20 particles with the Riesz repulsion 1/r⁶ in a periodic 2D cell

20 identical classical particles lie in a periodic cell of area 20, which is a 60° rhombus. They and their images interact by v(r) = 1/r⁶. Enclose e₀, the least value of the energy per particle e.

Bounds, including those on the frustration, are rounded outwards (lower ones down, upper ones up). Gaps come from the printed bounds.

The edges are 4.806, 4.806, and the wave exp(2πik·x) with indices (n₁ n₂) has k² = q/17.321, where q = n₁² + n₂² − n₁n₂. Take Ewald's split v = s + w with s = ∫ exp(−τr²) τ² dτ/Γ(3) over τ > π, and let a hat denote the Fourier transform. Then e = b + ½ Σ s(r) + ½ Σ m ŵ(k). The first sum is over a particle's partners and images, averaged over particles, and the second over k ≠ 0, with m = |Σ exp(2πik·x)|²/400. The constant is b = [ŵ(0) − w(0)]/2 = 1.2919. Both sums are nonnegative, so e₀ ≥ 1.291.

A Bravais lattice fits if its reciprocal basis has integer indices with determinant ±20. The best found are:
basis | q | first three r (partners) | ½ Σ s | ½ Σ m ŵ | e, at most
(4 0) (1 5) | 16, 21 | 0.961 (2), 1.101 (2), 1.201 (2) | 0.7720 | 0.2324 | 2.297
(4 4) (3 −2) | 16, 19 | 0.961 (2), 1.047 (2), 1.338 (2) | 0.8324 | 0.2454 | 2.370
(1 4) (5 0) | 13, 25 | 0.866 (2), 1.201 (2), 1.271 (2) | 1.459 | 0.336 | 3.09
(2 4) (6 2) | 12, 28 | 0.832 (2), 1.271 (4), 1.665 (2) | 1.95 | 0.40 | 3.65
The best of 304 numerical descents is lower by 0.077. A particle's nearest partners average 0.3 at 0.94, 0.9 at 0.97–0.99, 0.3 at 1.01, 0.3 at 1.03, 0.6 at 1.04–1.05 and 0.6 at 1.07, and its verified energy gives e₀ ≤ 2.220.

Following Delsarte and Yudin, move a function g(x) = Σ g_k cos(2πk·x)/20 from the first sum to the second. Both stay nonnegative if g lies below s summed over images and g_k ≥ −ŵ(k), and the bound rises by [g₀ − g(0)]/2. Linear programs find g, and Taylor bounds on boxes prove the inequality. Gaps are relative to the 0.928 between b and the upper bound. Unused waves have g_k = 0, so their ½ Σ m ŵ is dropped, which is listed for the best trial on the same scale. The relaxed (dual) optimum can give an unused wave an impossible m ≤ −0.002, and the first with k² < 5.5 is named.
q up to | waves | lower bound | gap | dropped | violated | seconds
4 | 18 | 1.425 | 86% | 24% | m(3 2) = −0.27 | 0.03
9 | 36 | 1.766 | 49% | 23% | m(4 2) = −0.11 | 0.1
19 | 72 | 1.911 | 33% | 3.7% | m(5 5) = −0.20 | 0.08
37 | 138 | 2.070 | 16% | under 0.1% | m(7 5) = −0.16 | 0.2
57 | 210 | 2.082 | 15% | under 0.1% | m(9 5) = −0.011 | 0.2
84 | 312 | no gain | – | under 0.1% | m(10 9) = −0.0089 | 0.1
So 2.082 ≤ e₀ ≤ 2.220.

Some waves of the best certificate, with m averaged over those related by symmetry (uncertified; 0 means zero within the solvers' tolerance):
indices | number | q | k | ŵ | ŵ + g_k | m, relaxed | m, trial
(1 1) | 6 | 1 | 0.240 | 5.63 | 9.45 | 0 | 4×10⁻⁵
(2 1) | 6 | 3 | 0.416 | 3.22 | 5.63 | 0 | 0.00049
(2 2) | 6 | 4 | 0.481 | 2.48 | 4.32 | 0 | 0.0001
(3 2) | 12 | 7 | 0.636 | 1.19 | 1.91 | 0 | 0.00057
(3 3) | 6 | 9 | 0.721 | 0.742 | 0.998 | 0 | 0.00036
(4 2) | 6 | 12 | 0.832 | 0.375 | 0.389 | 0 | 0.0036
(4 3) | 12 | 13 | 0.866 | 0.300 | 0.224 | 0 | 0.0032
(4 4) | 6 | 16 | 0.961 | 0.156 | 0.0098 | 0 | 0.048
(5 3) | 12 | 19 | 1.047 | 0.0817 | 0 | 0.24 | 0.30
(5 4) | 12 | 21 | 1.101 | 0.0534 | 0 | 0.26 | 0.081
(5 5) | 6 | 25 | 1.201 | 0.0231 | 0.042 | 0 | 0.035
(6 3) | 6 | 27 | 1.249 | 0.0153 | 0 | 0.0080 | 0.070
(6 4) | 12 | 28 | 1.271 | 0.0124 | 0.025 | 0 | 0.031
Over all waves, and from unrounded values, the trial's ½ Σ (ŵ + g_k) m is 34% of the gap, with 6% from (2 1), and its pairs' s − g is the rest.

The infinite triangular crystal has e = 2.071. This cell provably frustrates it, by between 0.011 and 0.15 per particle.